Replacing the long-range repulsion in a C₁₂H₁₀ hydrocarbon with two squares by a short-range lower bound

The molecule is C₁₂H₁₀, with the SMILES C=CC1=CC(C=C)=C1C1=CC=C1. Its 12 carbons, numbered in that order, have one π orbital each, and the 13 bonds are 1–2–…–7, 8–9–10–11–12, 3–8, 5–8 and 9–12. The Hamiltonian is H = −Σ tᵢⱼhᵢⱼ + U Σ nᵢ↑nᵢ↓ + Σ Vᵢⱼ(nᵢ − 1)(nⱼ − 1), where hᵢⱼ = Σσ (c†ᵢσ cⱼσ + h.c.) hops along a bond. The hopping tᵢⱼ is 2.6 eV on 1–2 and 6–7, 2.2 eV on 2–3, 5–6 and 8–9, and 2.4 eV on the other bonds, with U = 8 eV. The geometry is idealized as flat, with bonds of 1.4 Å, regular rings, radial bonds from the rings and 120° angles in the chains; 1–2–3–8, 8–5–6–7 and 3–8–9–10 are trans. The last sum has each pair of atoms once. At r Å apart, Vᵢⱼ is the screened form U/(2√(1 + 0.6117r²)) rounded to 0.01 eV, which at the shortest distances gives 2.70 eV at 1.40 Å, 2.17 eV at 1.98 Å and 1.87 eV at 2.42 Å.

E₀ is the lowest energy of this finite Pariser–Parr–Pople model with 12 π electrons. How much of the repulsion can a short-range model keep, while staying below it as an operator?

Bounds are rounded outwards (lower ones down, upper ones up), and the uniform repulsion W is rounded down. Errors come from the printed numbers.

Up to one-body terms the repulsion is ½Σᵢⱼ Vᵢⱼnᵢnⱼ, with Vᵢᵢ = U. Some of its rows are:
atom 1: 8.00, 2.70, 1.87, 1.53, 1.15, 0.89, 0.81, 1.28, 1.04, 0.82, 0.79, 0.98
atom 2: 2.70, 8.00, 2.70, 1.77, 1.42, 1.03, 0.89, 1.77, 1.42, 1.03, 0.99, 1.32
atom 3: 1.87, 2.70, 8.00, 2.70, 2.17, 1.42, 1.15, 2.70, 1.77, 1.24, 1.10, 1.42
atom 4: 1.53, 1.77, 2.70, 8.00, 2.70, 1.77, 1.53, 2.17, 1.42, 1.10, 0.93, 1.10
atom 8: 1.28, 1.77, 2.70, 2.17, 2.70, 1.77, 1.28, 8.00, 2.70, 1.77, 1.42, 1.77
atom 9: 1.04, 1.42, 1.77, 1.42, 1.77, 1.42, 1.04, 2.70, 8.00, 2.70, 2.17, 2.70

Put xᵢ = nᵢ − 1, so that Σxᵢ = 0; all eigenvalues below are on such neutral vectors. If V − W is positive semidefinite on them, dropping ½x·(V − W)x can only lower the energy. This is Onsager's argument, and it leaves the repulsion W and a one-body potential. The simpler model's ground state, tried in the full H, also gives an upper bound. A uniform on-site W can be as large as V's least eigenvalue, 4.549 eV, whose charge pattern is (0.08, −0.18, 0.41, −0.28, 0.41, −0.18, 0.08, −0.52, 0.40, −0.17, 0.11, −0.17). With W = 4.54 eV, the dropped term's mean in H's numerical ground state is spread over V's eigenvectors as follows.

eigenvalue v | ⟨x²⟩ along it | ½(v − 4.54)⟨x²⟩
4.549 | 0.5041 | 0.002
4.735 | 0.4325 | 0.042
4.863 | 0.4722 | 0.076
5.146 | 0.4256 | 0.129
5.390 | 0.4192 | 0.178
5.625 | 0.3458 | 0.188
5.851 | 0.2880 | 0.189
6.088 | 0.2446 | 0.189
7.641 | 0.1383 | 0.214
9.480 | 0.0618 | 0.153
10.909 | 0.0496 | 0.158

A small semidefinite program then chooses, for each of three ranges, a W that is positive semidefinite on neutral vectors and makes that mean nearly least, and V − W ⪰ 0 is checked exactly after rounding. The table has one entry of each symmetry class where some W isn't 0.

atom or pair | V | W on-site | W up to one bond | W up to two bonds
1 | 8.00 | 5.87 | 6.28 | 6.63
2 | 8.00 | 4.40 | 5.81 | 5.95
3 | 8.00 | 4.39 | 5.23 | 6.07
4 | 8.00 | 4.62 | 5.71 | 5.78
8 | 8.00 | 4.51 | 5.11 | 6.03
9 | 8.00 | 4.37 | 5.12 | 6.17
10 | 8.00 | 4.56 | 5.65 | 6.30
11 | 8.00 | 5.18 | 6.16 | 6.71
1–2 | 2.70 | 0 | 0.83 | 1.09
2–3 | 2.70 | 0 | 0.46 | 0.84
3–4 | 2.70 | 0 | 0.39 | 0.83
3–8 | 2.70 | 0 | 0.22 | 0.90
8–9 | 2.70 | 0 | 0.36 | 0.84
9–10 | 2.70 | 0 | 0.22 | 1.07
10–11 | 2.70 | 0 | 0.68 | 1.29
1–3 | 1.87 | 0 | 0 | 0.43
2–4 | 1.77 | 0 | 0 | −0.02
2–8 | 1.77 | 0 | 0 | 0.14
3–5 | 2.17 | 0 | 0 | 0.49
3–9 | 1.77 | 0 | 0 | 0.14
4–8 | 2.17 | 0 | 0 | 0.46
8–10 | 1.77 | 0 | 0 | 0.12
9–11 | 2.17 | 0 | 0 | 0.80
10–12 | 2.17 | 0 | 0 | 0.66

Each interacting model's energy is certified by Barta's inequality in Lieb's cone of spin-reflection-positive states, in about 6.4 s. The best determinant found, which breaks spin symmetry with |n↑ − n↓| up to 0.69, gives −20.368 eV, which is 1.824 eV above the last row's upper bound. Errors are measured from that bound, as shares of this correlation energy.

W | largest eigenvalue of V − W | dropped term's mean in H's state | Σ⟨nᵢ↑nᵢ↓⟩ in the simpler model | E₀ ≥ | E₀ ≤ | lower bound's error
none (Hartree) | 10.91 | 9.195 | degenerate | −34.602 | – | 680%
uniform on-site | 6.37 | 1.518 | 1.91 | −23.858 | −22.025 | 91%
on-site | 6.18 | 1.184 | 1.86 | −23.497 | −22.055 | 72%
up to one bond | 4.29 | 0.432 | 1.76 | −22.650 | −22.163 | 25%
up to two bonds | 2.11 | 0.253 | 1.73 | −22.452 | −22.185 | 14%
all of V | 0.00 | 0.000 | 1.69 | −22.193 | −22.192 | –

Cutting V off in the fluctuations x, while keeping the one-body potential, isn't safe. Taking U alone or U and the bonds' Vᵢⱼ as W leaves least eigenvalues of −3.45 and −3.71 eV in V − W, and gives energies of about −18.407 and −21.929 eV, both above E₀.